Euler–Rayleigh sums for a finite-range well in three dimensions

(a) A particle in three dimensions has H = p² − λv, with ħ = 1, v = r²(1 − r) for r < 1 and v = 0 beyond. Enclose the coupling λ₁ above which it has a negative level. Also bound the next such coupling λ₂ with the same symmetry.
(b) Enclose the coupling λ₁ above which it has a negative level with angular momentum ℓ = 1. The rest is as in (a).

Bounds are rounded outwards (lower ones down, upper ones up). Gaps and percentages come from the rounded numbers as printed.

(a) The lowest state f is radial. Here ∇²f = f″ + 2f′/r, with weight r². At zero energy f ∝ 1/r outside, so f′(1) = −f(1). The regular solution of −∇²f = λvf is Σ(−λ)ᵏfₖ, with f₀ = 1, and each rⁿ in vfₖ puts rⁿ⁺²/((n + 2)(n + 3)) into fₖ₊₁. With cₖ = fₖ(1) + fₖ′(1), Σ(−λ)ᵏcₖ is entire of order ½ and equals Π(1 − λ/λⱼ). Newton's identities give sₖ = Σλⱼ⁻ᵏ, and sₖ^(−1/k) < λ₁ < sₖ₋₁/sₖ.

Order 1:
  f₁ = r⁴/20 − r⁵/30
  c₁ = 1/4 − 1/5 = 1/20
  s₁ = c₁ = 1/20
so λ₁ ≥ 20.

Order 2:
  f₂ = r⁸/1440 − r⁹/1080 + r¹⁰/3300
  c₂ = 1/160 − 1/108 + 1/300 = 7/21600
  s₂ = c₁s₁ − 2c₂ = 1/400 − 7/10800 = 1/540
so λ₁ ≥ 23.237 and λ₁ ≤ 27.

Order 3:
  f₃ = r¹²/224640 − r¹³/112320 + 73r¹⁴/12474000 − r¹⁵/792000
  c₃ = 1/17280 − 7/56160 + 73/831600 − 1/49500 = 349/432432000
  s₃ = c₁s₂ − c₂s₁ + 3c₃ = 1/10800 − 7/432000 + 349/144144000 = 71/900900
so λ₁ ≥ 23.3241 and λ₁ ≤ 23.4977.

So 23.3241 ≤ λ₁ ≤ 23.4977, a gap of 0.74% of λ₁ itself. Numerically (uncertified) λ₁ ≈ 23.32861. On the same scale the lower bounds 20.0000, 23.2370 and 23.3241 miss it by 14%, 0.39% and 0.019%, and the upper bounds 27.0000 and 23.4977 by 16% and 0.72%.

Removing the first term from s₂, which works best, gives λ₂ ≥ (1/540 − 1/23.4977²)^(−1/2) ≥ 156.7, against about 285.5 (uncertified).

(b) Writing ψ = rYf(r), with Y a spherical harmonic, makes f a radial function in 5 dimensions, with ∇²f = f″ + 4f′/r and weight r⁴. At zero energy f ∝ 1/r³ outside, so f′(1) = −3f(1). The regular solution of −∇²f = λvf is Σ(−λ)ᵏfₖ, with f₀ = 1, and each rⁿ in vfₖ puts rⁿ⁺²/((n + 2)(n + 5)) into fₖ₊₁. With cₖ = fₖ(1) + fₖ′(1)/3, Σ(−λ)ᵏcₖ is entire of order ½ and equals Π(1 − λ/λⱼ).

Order 1:
  f₁ = r⁴/28 − r⁵/40
  c₁ = 1/12 − 1/15 = 1/60
  s₁ = c₁ = 1/60
so λ₁ ≥ 60.

Order 2:
  f₂ = r⁸/2464 − 17r⁹/30240 + r¹⁰/5200
  c₂ = 1/672 − 17/7560 + 1/1200 = 11/151200
  s₂ = c₁s₁ − 2c₂ = 1/3600 − 11/75600 = 1/7560
so λ₁ ≥ 86.9 and λ₁ ≤ 126.

Order 3:
  f₃ = r¹²/443520 − 23r¹³/4942080 + 1483r¹⁴/467812800 − r¹⁵/1404000
  c₃ = 1/88704 − 23/926640 + 1483/82555200 − 1/234000 = 1297/9081072000
  s₃ = c₁s₂ − c₂s₁ + 3c₃ = 1/453600 − 11/9072000 + 1297/3027024000 = 43/30270240
so λ₁ ≥ 88.95 and λ₁ ≤ 93.12.

So 88.95 ≤ λ₁ ≤ 93.12, a gap of 4.7% of λ₁ itself. Numerically (uncertified) λ₁ ≈ 89.236. On the same scale the lower bounds 60.00, 86.90 and 88.95 miss it by 33%, 2.6% and 0.32%, and the upper bounds 126.00 and 93.12 by 41% and 4.4%.

Removing the first term from s₂, which works best, gives λ₂ ≥ (1/7560 − 1/93.12²)^(−1/2) ≥ 242.8, against about 434.0 (uncertified).